²⁶Al in the p1/2–s1/2–d5/2 shell model with pairing and quadrupole forces

²⁶Al is modelled as seven protons and seven neutrons outside an inert ¹²C core, in the finite basis of the orbits 0p1/2, 1s1/2 and 0d5/2 at ε = 0, 3.1 and 3.9 MeV. They interact only through isovector pairing of time-reversed states, with G = 1 MeV (so that a J = 0 pair in one orbit gains (j + ½)G), and the force −0.4 MeV·(r₁r₂/b²)² P₂(cos θ₁₂) between distinct nucleons, for oscillator orbitals of length b. Bound the ground-state energy E, the lowest of 1,888 levels.

After allowing for any numerical error, bounds are rounded outwards (lower ones down, upper ones up). Gaps come from the printed numbers, and each set of other percentages is rounded to sum to 100%, counting any unlisted rest.

Diagonal elements of the interaction V, in MeV:
p1/2–p1/2, J = 0, 1: −1.00, 0
p1/2–s1/2, J = 0, 1: 0, 0 (T = 0) and 0, 0 (T = 1)
p1/2–d5/2, J = 2, 3: 0, 0 (T = 0) and 0, 0 (T = 1)
s1/2–s1/2, J = 0, 1: −1.00, 0
s1/2–d5/2, J = 2, 3: 0.16, −0.80 (T = 0) and −0.16, 0.80 (T = 1)
d5/2–d5/2, J = 0…5: −4.12, −0.74, −0.11, 0.46, 0.56, −0.40
Between J = 0 pairs in p1/2, s1/2, d5/2, V ≈ [−1.00, −1.00, −1.73; −1.00, −1.00, −3.12; −1.73, −3.12, −4.12].

Average over all determinants of protons (p1/2)² (s1/2)² (d5/2)³, neutrons (p1/2)² (s1/2)² (d5/2)³. Pair counts times means of the unrounded V, isospin 0 then 1, are 3·0 + 3·(−1.000) for p1/2–p1/2, 3·0 + 3·(−1.000) for s1/2–s1/2, 6·(−0.400) + 18·0.400 for s1/2–d5/2 and 5.25·(−0.160) + 9.75·0.024 for d5/2–d5/2, with a mean of 0 for the other 40 pairs. With Σε = 35.8, this centroid gives E ≤ 34.00.

H is the sum over 91 pairs of V + (ε₁ + ε₂)/13, whose lowest eigenvalues, with their (J, T), are at least −6.243 (0⁺, 1), −0.949 (3⁺, 0), −0.825 (1⁺, 0), −0.372 (2⁺, 1), −0.242 (0⁺, 1) and −0.001 (1⁺, 0). So E ≥ 91·(−6.243) ≥ −568.12. By Yang's bound one pair state holds at most 14·8/(2·20) = 14/5 pairs, so filling the multiplets gives E ≥ (42/5)·(−6.243) + (98/5)·(−0.949) + (42/5)·(−0.825) + 42·(−0.372) + (42/5)·(−0.242) + (21/5)·(−0.001) ≥ −95.64.

Minimizing ⟨H⟩ over two-body density matrices that obey necessary conditions gives a lower bound. Coupled to good angular momentum, the matrix has 30 entries. D, Q and G require ⟨O†O⟩ ≥ 0 for O = aa, a†a† and a†a, and T1 and T2 require ⟨O†O + OO†⟩ ≥ 0 for a†a†a† and a†a†a, in blocks labelled by the rank, parity and isospin of O. Where a row's optimum clearly violates a block not yet imposed, one is named.
conditions | blocks, largest size | E ≥ | gap | violated eigenvalue | time
D | 16, 3 | −568.08 | 3689% | G(1⁺, 0): −10 | 10 ms
DQ | 32, 3 | −63.22 | 512% | G(1⁺, 0): −1.5 | 30 ms
DG | 36, 3 | 8.53 | 60% | Q(3⁺, 0): −0.20 | 40 ms
DQG | 52, 3 | 10.85 | 46% | T2(3/2⁺, 1/2): −0.13 | 40 ms
+T1 | 75, 8 | 11.12 | 44% | T2(3/2⁺, 1/2): −0.13 | 80 ms
+T2 | 102, 24 | 15.36 | 17% | – | 0.2 s
From above, Hartree–Fock (0.1 s) gives 26.07 and diagonalization in the better parity sector (948 states, 0.1 s) gives 18.11. So 15.36 ≤ E ≤ 18.11 MeV, with the lower bound from the +T2 row, whose own certificate isn't printed. Gaps to that upper bound are shares of 15.89 MeV, the trial state's gain below the centroid.

In the trial state, the DQG certificate's squares make up its gap of 7.26 MeV (G 68%, Q 32%). Of its 20 G blocks, these matter most. Listed, from unrounded values, are the lowest eigenvalue at the DQ optimum, the MeV lost if the block is dropped, its squares' value in the trial state, and the main transitions in its leading square.
block | eigenvalue | loss | value | transitions
(0⁺, 1) | 0.24 | 7.2 | 2.80 | 59% d5/2→d5/2, 25% s1/2→s1/2, 16% p1/2→p1/2
(1⁺, 0) | −1.51 | 6.8 | 0.13 | 98% d5/2→d5/2
(3⁺, 0) | −1.44 | 4.1 | 0.47 | 41% s1/2→d5/2, 40% d5/2→s1/2, 19% d5/2→d5/2
(2⁺, 0) | −1.44 | 0.93 | 0.11 | 51% s1/2→d5/2, 49% d5/2→s1/2
(5⁺, 0) | −1.38 | 0.62 | 0.16 | 100% d5/2→d5/2
(1⁺, 1) | −0.25 | 0.25 | 0.67 | 52% d5/2→d5/2, 48% s1/2→s1/2
(3⁻, 0) | −0.68 | 0.22 | 0.02 | 96% d5/2→p1/2, 4% p1/2→d5/2
(2⁻, 0) | −0.68 | 0.18 | 0.02 | 96% d5/2→p1/2, 4% p1/2→d5/2

The orbits' occupations (uncertified), and the number of pairs in the fullest J = 0 isotriplet, with I the total spin:
optimum | p1/2 | s1/2 | d5/2 | pairs | ⟨I²⟩
DQ | 3.63 | 2.49 | 7.87 | 15.99 | −150.0
DQG | 3.93 | 2.49 | 7.58 | 3.85 | 0.0
+T1 | 3.86 | 2.74 | 7.40 | 3.91 | 0.0
+T2 | 3.92 | 2.80 | 7.27 | 3.62 | 0.1
Hartree–Fock | 4.00 | 2.85 | 7.15 | 3.00 | 14.1
diagonalization | 3.91 | 2.65 | 7.44 | 3.48 | 0

The lowest level of each of these spins, with the same H, has these two lower bounds and upper bound:
I | DQG | +T2 | E ≤
0 | 10.85 | 15.41 | 18.11
1 | 11.03 | 15.69 | 23.72
2 | 11.41 | 16.44 | 22.16
3 | 12.01 | 17.62 | 23.58
4 | 12.86 | 19.24 | 24.63
5 | 14.12 | 21.30 | 24.13
6 | 16.00 | 23.84 | 28.08
These figures can't order I = 1, 2 or 3 against I = 0. Above the I = 0 level, I = 5 lies at 3.19 to 8.72, I = 4 lies at 1.13 to 9.22 and I = 6 lies at 5.73 to 12.67 MeV.